Quantum free energy of scalar vibrations on the body-centred cubic lattice with second neighbours at T = 1/8

The infinite body-centred cubic lattice with second neighbours has a site at each integer (r₁,r₂,r₃). Bonds join sites that differ by (1,0,0), (0,1,0), (0,0,1), (1,1,0), (1,0,1), (0,1,1) or (1,1,1). Each site has one displacement u, with mass 1. Bonds have energy ½κ(u − u′)², with κ = 1 on every bond. With ħ and Boltzmann's constant 1, bound W, the excess of the quantum over the classical free energy per mode.

Bounds are rounded outwards (lower ones down, upper ones up), and the gaps between them come from the printed numbers.

W is the mean of g = T ln(sinh y/y), y = 4√x, over the eigenvalues x = ω² of D, the matrix of force constants. As a sum of T ln(1 + x/ν²) over Matsubara frequencies ν, g(x) has derivatives of alternating sign. The largest absolute row sum of D is 28, so x ≤ 28.

Summing the squares in a row of Dᵏ gives the diagonal of D²ᵏ.
D²: 14² + 14×1² = 210; D⁴: 210² + 6×24² + 8×22² + 12×4² + 24×2² + 14×1² = 51730; D⁶: 3260² + 6×483² + 8×399² + 12×138² + 24×60² + 6×30² + 8×18² + 48×9² + 48×3² + 14×1² = 13628196.

For k = 0, 1, …, the moments mₖ = ⟨xᵏ⟩ begin 1, 14, 210, 3260, 51730, 834204, 13628196, 225125880. The means of (28 − x)xᵏ begin 14, 182, 2620, 39550, 614236, 9729516.

A Gauss, Radau or Lobatto rule replaces the spectrum by a few weighted nodes with the same moments up to order K, fixing none, one or both ends of x's range as nodes. The others are the roots of a polynomial that is orthogonal under the weight which vanishes at those ends. The rule integrates a Hermite interpolant of g, whose remainder has one sign, so rules with a node at 0 give lower bounds and the others upper bounds.
K = 1: Lobatto gives (1/2) g(0) + (1/2) g(28), so W ≥ 1.088.
   Gauss gives g(14), so W ≤ 1.446.
K = 2: Radau gives (1/15) g(0) + (14/15) g(15), so W ≥ 1.406.
   Radau gives (14/15) g(13) + (1/15) g(28) ≈ 1.2904 + 0.1452, so W ≤ 1.436.
K = 3: Lobatto gives (127/2620) g(0) + 0.9293 g(1310/91) + (55/2476) g(28) ≈ 0 + 1.3665 + 0.0484, so W ≥ 1.414.
   Gauss, from the roots of 7x² − 160x + 770, gives 0.2168 g((80 − √1010)/7) + 0.7832 g((80 + √1010)/7) ≈ 0.202 + 1.226, so W ≤ 1.428.
K = 4: Radau, from the roots of 77x² − 1981x + 11785, gives 0.01875 g(0) + 0.2952 g(9.339) + 0.68606 g(16.388) ≈ 0 + 0.3331 + 1.0904, so W ≥ 1.4235.
   Radau, from the roots of 889x² − 19215x + 83425, gives 0.172667 g(6.01629) + 0.82277 g(15.598) + 0.004559 g(28) ≈ 0.14751 + 1.26961 + 0.00993, so W ≤ 1.4271.
K = 5: Lobatto, from the roots of 83425x² − 2042488x + 11273955, gives 0.01481 g(0) + 0.24224 g(8.4055) + 0.741336 g(16.0774) + 0.001610 g(28) ≈ 0 + 0.25596 + 1.16487 + 0.00351, so W ≥ 1.4243.
   Gauss, from the roots of 65x³ − 2142x² + 20685x − 51670, gives 0.0793531 g(3.86036) + 0.397168 g(12.1617) + 0.523479 g(16.9318) ≈ 0.0506 + 0.5273 + 0.8484, so W ≤ 1.4263.
K = 6: Radau, from the roots of 439195x³ − 16127545x² + 182328062x − 602332405, gives 0.007883 g(0) + 0.1197114 g(5.842539) + 0.480434 g(13.5337) + 0.3919717 g(17.34445) ≈ 0 + 0.100356 + 0.680609 + 0.644430, so W ≥ 1.42539.
   Radau, from the roots of 2338027x³ − 73226867x² + 661463502x − 1500066691, gives 0.065423 g(3.4234) + 0.32969 g(11.276) + 0.6044536 g(16.62037) + 0.0004342 g(28) ≈ 0.03849 + 0.41793 + 0.96882 + 0.00095, so W ≤ 1.42619.

Gaps are relative to the last row's midpoint, W ≈ 1.43, and some odd K are skipped.
K | W ≥ | W ≤ | gap/W
6 | 1.42539 | 1.42619 | 0.056%
7 | 1.42554 | 1.42603 | 0.034%
8 | 1.42578 | 1.42601 | 0.016%
10 | 1.425878 | 1.425953 | 0.0052%
12 | 1.425908 | 1.425936 | 0.0020%
14 | 1.425918 | 1.425930 | 0.00084%
16 | 1.4259225 | 1.4259268 | 0.00030%
These rules and 16 exact moments took 0.1 s. The Wigner–Kirkwood series begins 14/3 − 112/3 + 333824/567 − 1513472/135 ≈ −10655, with growing terms. At K = 8, knowing only x ≤ 56 gives W ≤ 1.42602, and having no ceiling W ≤ 1.42603, which multiply the gap by 1.0 and 1.1.

The derivatives of √x and ln x alternate too, so the K = 16 rules put the zero-point energy per mode at 1.846767 ≤ ⟨ω⟩/2 ≤ 1.846866. For the classical free energy T⟨ln(ω/T)⟩ they give only the upper bound 0.4210, since the lower rule has a node at ω = 0.